Building Bazley's bound for ¹Ag, ³B₃u and ¹B₃u in He₄⁶⁺ (60° rhombus, R = 0.8 bohr)

Two electrons move in the continuum around fixed nuclei: He(1), He(2), He(3) and He(4) go round a rhombus of side R, whose angle at He(1) is 60°, where R = 0.8. In atomic units Ĥ = h₁ + h₂ + 1/r₁₂, with h = −∇²/2 − 2/r_He(1) − 2/r_He(2) − 2/r_He(3) − 2/r_He(4). Energies omit the nuclear repulsion, 5·4/0.8 + 4/1.3856 ≈ 27.887. The point group is D2h, with He(1) at (0.69, 0, 0), He(2) at (0, 0.40, 0), He(3) at (−0.69, 0, 0) and He(4) at (0, −0.40, 0). In each of the sectors ¹Ag (totally symmetric), ³B₃u (transforming like x) and ¹B₃u, the levels are E₀ ≤ E₁ ≤ …, with each multiplet counted once. Which configurations carry the lower bound on E₀?

Bounds are rounded outwards (lower ones down, upper ones up). Gaps and percentages come from the printed numbers.

The states of h below −1.44 are counted by the eigenvalues above 1 of its Birman–Schwinger kernel. Expanding that in 2024 Sturmians, with a bound on the rest, shows that eigenvalue number 31 is at most 0.972, so there are only 30: 8×ag + 5×b₃u + 5×b₂u + 5×b₁u + 2×b₁g + 2×b₂g + 2×b₃g + au. Gaussian orbitals |i⟩ approximate those, and 3×ag + 2×b₃u + b₁g + b₂g + b₃g + b₂u more, marked °, allow for correlation. Bounds on their residuals prove h ≥ Σ eᵢ|i⟩⟨i| − 1.44(1 − P), where P projects on all 39. These are the main ones used below, with their radius about the centre of charge, their mean inverse distance from each kind of centre (which shows where they sit) and their e:

orbital | √⟨r²⟩ | ⟨1/r_He(1)⟩ | ⟨1/r_He(2)⟩ | e
1ag | 0.623 | 1.47 | 1.96 | −10.312
1b₃u | 0.885 | 1.75 | 1.22 | −7.286
1b₂u | 0.847 | 1.08 | 1.80 | −6.611
2ag | 1.2 | 1.28 | 1.18 | −4.821
3ag | 1.4 | 0.90 | 0.88 | −4.014
2b₃u | 1.9 | 0.73 | 0.64 | −3.179
5ag | 2.5 | 0.57 | 0.57 | −2.435
3b₃u | 2.2 | 0.59 | 0.56 | −2.129
5b₃u | 3.4 | 0.42 | 0.39 | −1.818
9ag° | 1.8 | 1.43 | 1.08 | −1.110
7b₃u° | 1.9 | 1.26 | 1.03 | −0.556
11ag° | 2.0 | 1.14 | 1.40 | −0.152

Without repulsion a configuration has its bare energy, the sum of its e. A state with an electron outside P is only known to lie above −10.312 − 1.44 = −11.752, a ceiling on every bound from these orbitals. Bazley's projection restores part of the repulsion: by Cauchy–Schwarz, 1/r₁₂ is at least the operator that is (Q r₁₂ Q)⁻¹ on a set Q of configurations and 0 elsewhere, so that replacement lowers every level. A bound is set either by an eigenvalue of the matrix inside Q or by something left outside. Q starts from the lowest configuration. Each later step adds the lowest one outside if that holds the bound down, and otherwise the one that gains most at that step. The first few give a certificate: with their bare energies D on a diagonal and a rounded matrix M ≥ Q r₁₂ Q, completing squares in D + M⁻¹ − x leaves as many negative ones as there are eigenvalues below x. That is done with the exact M⁻¹ and shown rounded, without terms under 0.0005, and rounding M and x can leave it a little below the table's row for the same configurations. The conclusions use each table's last row, and not these short certificates.

¹Ag has 11·12/2 (ag⊗ag) + 7·8/2 (b₃u⊗b₃u) + 6·7/2 (b₂u⊗b₂u) + 5·6/2 (b₁u⊗b₁u) + 3·4/2 (b₁g⊗b₁g) + 3·4/2 (b₂g⊗b₂g) + 3·4/2 (b₃g⊗b₃g) + 1·2/2 (au⊗au) = 149 configurations. From above, 128 correlated Gaussians give −19.1024, which leaves 1.5216 to recover from bare (1ag)².

added to Q | its bare energy | bound set by | E₀ ≥ | recovered
(1ag)² | −10.312 − 10.312 = −20.624 | Q's matrix | −19.384 | 81.5%
1ag 2ag | −10.312 − 4.821 = −15.133 | Q's matrix | −19.348 | 83.9%
(1b₂u)² | −6.611 − 6.611 = −13.222 | Q's matrix | −19.321 | 85.6%
(1b₃u)² | −7.286 − 7.286 = −14.572 | Q's matrix | −19.300 | 87.0%
1ag 3ag | −10.312 − 4.014 = −14.326 | Q's matrix | −19.289 | 87.7%
1ag 5ag | −10.312 − 2.435 = −12.747 | Q's matrix | −19.283 | 88.1%
1ag 11ag° | −10.312 − 0.152 = −10.464 | Q's matrix | −19.273 | 88.8%
all 149 |  | Q's matrix | −19.183 | 94.7%

For the first three, with x = −19.324:

rows of M | rows of M⁻¹, to four decimals | diagonal of D + M⁻¹ − x
0.807  −0.180  −0.138 | 1.3132  0.1999  0.1723 | 0.0132
−0.180  1.206  −0.027 | 0.1999  0.8601  0.0469 | 5.0511
−0.138  −0.027  1.083 | 0.1723  0.0469  0.9465 | 7.0485

The quadratic form is about 7.048(v₃ + 0.024v₁ + 0.007v₂)² + 5.051(v₂ + 0.039v₁)² + 0.0012v₁². Outside Q nothing is below (1b₃u)² at −14.572, so E₀ ≥ −19.324, against the table's −19.321.

³B₃u has 11·7 (ag⊗b₃u) + 6·3 (b₂u⊗b₁g) + 5·3 (b₁u⊗b₂g) + 3·1 (b₃g⊗au) = 113 configurations. From above, 128 correlated Gaussians give −16.6267, which leaves 0.9713 to recover from bare 1ag 1b₃u.

added to Q | its bare energy | bound set by | E₀ ≥ | recovered
1ag 1b₃u | −10.312 − 7.286 = −17.598 | Q's matrix | −16.734 | 89.0%
1b₃u 2ag | −7.286 − 4.821 = −12.107 | Q's matrix | −16.700 | 92.5%
1ag 2b₃u | −10.312 − 3.179 = −13.491 | Q's matrix | −16.692 | 93.3%
1ag 7b₃u° | −10.312 − 0.556 = −10.868 | Q's matrix | −16.686 | 93.9%
1ag 5b₃u | −10.312 − 1.818 = −12.130 | Q's matrix | −16.681 | 94.4%
1b₃u 5ag | −7.286 − 2.435 = −9.721 | Q's matrix | −16.677 | 94.8%
1b₃u 11ag° | −7.286 − 0.152 = −7.438 | Q's matrix | −16.673 | 95.2%
all 113 |  | Q's matrix | −16.643 | 98.3%

For the first three, with x = −16.693:

rows of M | rows of M⁻¹, to four decimals | diagonal of D + M⁻¹ − x
1.158  −0.281  −0.173 | 0.9119  0.1550  0.0718 | 0.0069
−0.281  1.594  0.127 | 0.1550  0.6570  −0.0294 | 5.2430
−0.173  0.127  1.924 | 0.0718  −0.0294  0.5281 | 3.7301

The quadratic form is about 5.243(v₂ + 0.030v₁ − 0.006v₃)² + 3.730(v₃ + 0.019v₁)² + 0.0009v₁². Outside Q nothing is below 1ag 3b₃u at −12.441, so E₀ ≥ −16.693, against the table's −16.692.

¹B₃u has 11·7 (ag⊗b₃u) + 6·3 (b₂u⊗b₁g) + 5·3 (b₁u⊗b₂g) + 3·1 (b₃g⊗au) = 113 configurations. From above, 128 correlated Gaussians give −16.1372, which leaves 1.4608 to recover from bare 1ag 1b₃u.

added to Q | its bare energy | bound set by | E₀ ≥ | recovered
1ag 1b₃u | −10.312 − 7.286 = −17.598 | Q's matrix | −16.407 | 81.5%
1ag 2b₃u | −10.312 − 3.179 = −13.491 | Q's matrix | −16.376 | 83.7%
1ag 7b₃u° | −10.312 − 0.556 = −10.868 | Q's matrix | −16.354 | 85.2%
1ag 5b₃u | −10.312 − 1.818 = −12.130 | Q's matrix | −16.331 | 86.7%
1b₃u 3ag | −7.286 − 4.014 = −11.300 | Q's matrix | −16.311 | 88.1%
1b₃u 2ag | −7.286 − 4.821 = −12.107 | Q's matrix | −16.300 | 88.9%
1b₃u 9ag° | −7.286 − 1.110 = −8.396 | Q's matrix | −16.290 | 89.5%
all 113 |  | Q's matrix | −16.223 | 94.1%

For the first three, with x = −16.356:

rows of M | rows of M⁻¹, to four decimals | diagonal of D + M⁻¹ − x
0.840  −0.219  −0.131 | 1.2538  0.1636  0.1326 | 0.0118
−0.219  1.912  −0.288 | 0.1636  0.5590  0.1144 | 3.4240
−0.131  −0.288  1.594 | 0.1326  0.1144  0.6589 | 6.1469

The quadratic form is about 6.147(v₃ + 0.022v₁ + 0.019v₂)² + 3.422(v₂ + 0.047v₁)² + 0.0014v₁². Outside Q nothing is below 1ag 3b₃u at −12.441, so E₀ ≥ −16.356, against the table's −16.354.

Taking out of the full Q every configuration with an orbital of one symmetry lowers the bounds by:

orbitals | ¹Ag | ³B₃u | ¹B₃u
ag | 1.441 (to bare (1ag)²) | 0.955 (to bare 1ag 1b₃u) | 1.375 (to bare 1ag 1b₃u)
b₃u | 0.047 | 0.955 (to bare 1ag 1b₃u) | 1.375 (to bare 1ag 1b₃u)
b₂u | 0.044 | 0.008 | 0.022
b₁g | 0.003 | 0.008 | 0.022
b₁u | 0.012 | 0.003 | 0.013
b₂g | 0.002 | 0.003 | 0.013
b₃g | 0.002 | under 0.001 | under 0.001
au | under 0.001 | under 0.001 | under 0.001

The full bounds took 27 s. In the vector that attains each (uncertified), the slack comes from the projected repulsion and from replacing h by e. Those two parts reach from the unrounded bound up to that vector's own true energy, and so need not add up to the gap to the Gaussians' upper bound. That gap is also given relative to the ionization energy (the ion's ground energy, from a separate trial function, less this level's upper bound: −10.311 + 19.102 = 8.791 for ¹Ag, −10.311 + 16.626 = 6.315 for ³B₃u, −10.311 + 16.137 = 5.826 for ¹B₃u).

sector | leading weights | true − projected repulsion | ⟨h₁ + h₂⟩ − bare | gap
¹Ag | (1ag)² 0.993, 1ag 2ag 0.0024, (1b₃u)² 0.0016 | 1.4796 − 1.3929 = 0.0867 | 0.0043 | 0.0806 (0.92%)
³B₃u | 1ag 1b₃u 0.996, 1b₃u 2ag 0.0014, 1ag 2b₃u 0.00087 | 0.9498 − 0.9381 = 0.0117 | 0.0048 | 0.0163 (0.26%)
¹B₃u | 1ag 1b₃u 0.990, 1ag 2b₃u 0.0046 | 1.4136 − 1.3238 = 0.0898 | 0.0074 | 0.0858 (1.5%)